Building a superpotential for the soft-core Coulomb potential, one function at a time

In the continuum in three dimensions, H = −½∇² + V(r) in atomic units, with V(r) = −1/√(r² + 25). Bound the lowest level E with ℓ = 0 and with ℓ = 1 by factorizing H. Errors are relative to the binding energy.

Bounds are rounded outwards (lower ones down, upper ones up). Errors come from the printed numbers, unless stated otherwise.

For ℓ = 0 and any φ(r), let A = d/dr − 1/r + φ. On reduced radial functions H = ½A†A + L, where L = V + ½(φ′ + 2φ/r − φ²), so E ≥ inf L (Barta), as A†A ≥ 0. If the solution of Au = 0 has a finite norm and energy, it gives the upper bound ⟨L⟩. Maximizing inf L is a convex problem. Of 27 candidate terms, each step adds the one that does best and can be rounded and proved in interval arithmetic, with near ties going to the shorter formula. A few of the others, picked by rank, are compared with it, using unrounded and uncertified optima. The tables give each step's bounds, L at a few radii, and the time to round and prove the lower bound. Errors are measured from the middle of the node count's interval.

1. Alone, r/(100 + r²) leaves an error of 2.0%. Using r/√(25 + r²) instead would make it 1.5 times as large, and using r e^(−0.1r) instead would make it 1.5 times as large. With φ = 6.06r/(100 + r²), L = −1/√(25 + r²) + 9.09/(100 + r²) − 24.4218r²/(100 + r²)² ≥ −0.1092, tightest at r ≈ 0 and 7.0. Here u = r (100 + r²)^(−3.03).
2. Adding r e^(−0.01r²) removes 33% of the error. That gain would be 94% as large with r e^(−r), 85% with 1/(20 + r) and 73% with 1/r. With φ = 8.6r/(100 + r²) − 0.025r e^(−0.01r²), L = −0.0375e^(−0.01r²) + 0.00025r²e^(−0.01r²) − 0.0003125r²e^(−0.02r²) − 1/√(25 + r²) + 12.9/(100 + r²) + 0.215r²e^(−0.01r²)/(100 + r²) − 45.58r²/(100 + r²)² ≥ −0.1085, tightest at r ≈ 0 and 8.4. Here u = r (100 + r²)^(−4.3) exp(−1.25e^(−0.01r²)).
3. Adding r e^(−0.1r) removes 93% of the error. That gain would be 94% as large with r/√(1 + r²), 89% with r/(25 + r²) and 71% with 1/r. With φ = 7.7r/(100 + r²) − 0.031r e^(−0.01r²) + 0.01817r e^(−0.1r), φ′ = −7.7(10 + r)(r − 10)/(100 + r²)² + 0.00062(r² − 50)e^(−0.01r²) + 0.001817(10 − r)e^(−0.1r) and L ≥ −0.107181, tightest at r ≈ 2.4, 6.2 and 12.

A validated node count gives −0.10708138 < E < −0.10708137.
step | lower | error | upper | error | L(0.9) | L(2.9) | L(5.2) | L(8.2) | L(10) | time
1 | −0.1092 | 2.0% | −0.10682 | 0.24% | −0.1086 | −0.1066 | −0.1080 | −0.1085 | −0.1050 | 20 ms
2 | −0.1085 | 1.3% | −0.1070716 | 0.0091% | −0.1080 | −0.1061 | −0.1069 | −0.1085 | −0.1082 | 50 ms
3 | −0.107181 | 0.093% | −0.1070795 | 0.0018% | −0.106161 | −0.107151 | −0.107135 | −0.107054 | −0.107015 | 80 ms

Refitting without one term multiplies the final unrounded error by 32 (r/(100 + r²)), 15 (r e^(−0.01r²)) and 15 (r e^(−0.1r)). At step 3 the dual optimum (uncertified), the lowest-energy distribution that these terms can't rule out, puts probabilities 0.31, 0.61 and 0.08 at r ≈ 2.5, 6.2 and 12. Its ⟨r⟩ ≈ 5.52 and ⟨V⟩ ≈ −0.138 compare with the true 5.52 and −0.138.

For ℓ = 1, L = V + ½(φ′ + 4φ/r − φ²).

1. Alone, r/√(25 + r²) leaves an error of 3.1%. Using r/(100 + r²) instead would make it 1.6 times as large, and using r e^(−0.1r) instead would make it 1.7 times as large. With φ = 0.31r/√(25 + r²), L = −0.225/√(25 + r²) − 0.04805r²/(25 + r²) − 0.155r²/(25 + r²)^(3/2) ≥ −0.0703, tightest at r ≈ 8.1. Here u = r² exp(−0.31√(25 + r²)).
2. Adding r/√(100 + r²) removes 97% of the error. That gain would be 95% as large with r/(400 + r²). With φ = 0.188r/√(25 + r²) + 0.15944r/√(100 + r²), L = −0.53/√(25 + r²) + 0.3986/√(100 + r²) − 0.017672r²/(25 + r²) − 0.02997472r²/√(2500 + 125r² + r⁴) − 0.0127105568r²/(100 + r²) − 0.094r²/(25 + r²)^(3/2) − 0.07972r²/(100 + r²)^(3/2) ≥ −0.068241, tightest at r ≈ 5.5 and 12. Here u = r² exp(−0.15944√(100 + r²) − 0.188√(25 + r²)).
3. Adding r/(25 + r²) removes 33% of the error. That gain would be 86% as large with r e^(−0.0025r²). With φ = 0.24r/√(25 + r²) + 0.1107r/√(100 + r²) − 0.154r/(25 + r²), φ′ = 6/(25 + r²)^(3/2) + 11.07/(100 + r²)^(3/2) + 0.154(5 + r)(r − 5)/(25 + r²)² and L ≥ −0.068223, tightest at r ≈ 4.7 and 11.

A validated node count gives −0.068187159 < E < −0.068187158.
step | lower | error | upper | error | L(2) | L(5.6) | L(8.7) | L(13) | L(20) | time
1 | −0.0703 | 3.1% | −0.068119 | 0.10% | −0.0524 | −0.0682 | −0.0702 | −0.0677 | −0.0632 | 20 ms
2 | −0.068241 | 0.079% | −0.06818703 | 0.00019% | −0.06715 | −0.068240 | −0.068197 | −0.068237 | −0.067837 | 60 ms
3 | −0.068223 | 0.053% | −0.06818697 | 0.00028% | −0.067989 | −0.068213 | −0.068207 | −0.068192 | −0.067732 | 0.1 s

At step 3 the dual optimum (uncertified), the lowest-energy distribution that these terms can't rule out, puts probabilities 0.294 and 0.706 at r ≈ 4.69 and 10.7. Its ⟨r⟩ ≈ 8.93 and ⟨V⟩ ≈ −0.103 compare with the true 9.10 and −0.103.

These factorizations alone put the excitation energy between 0.03885 and 0.03900.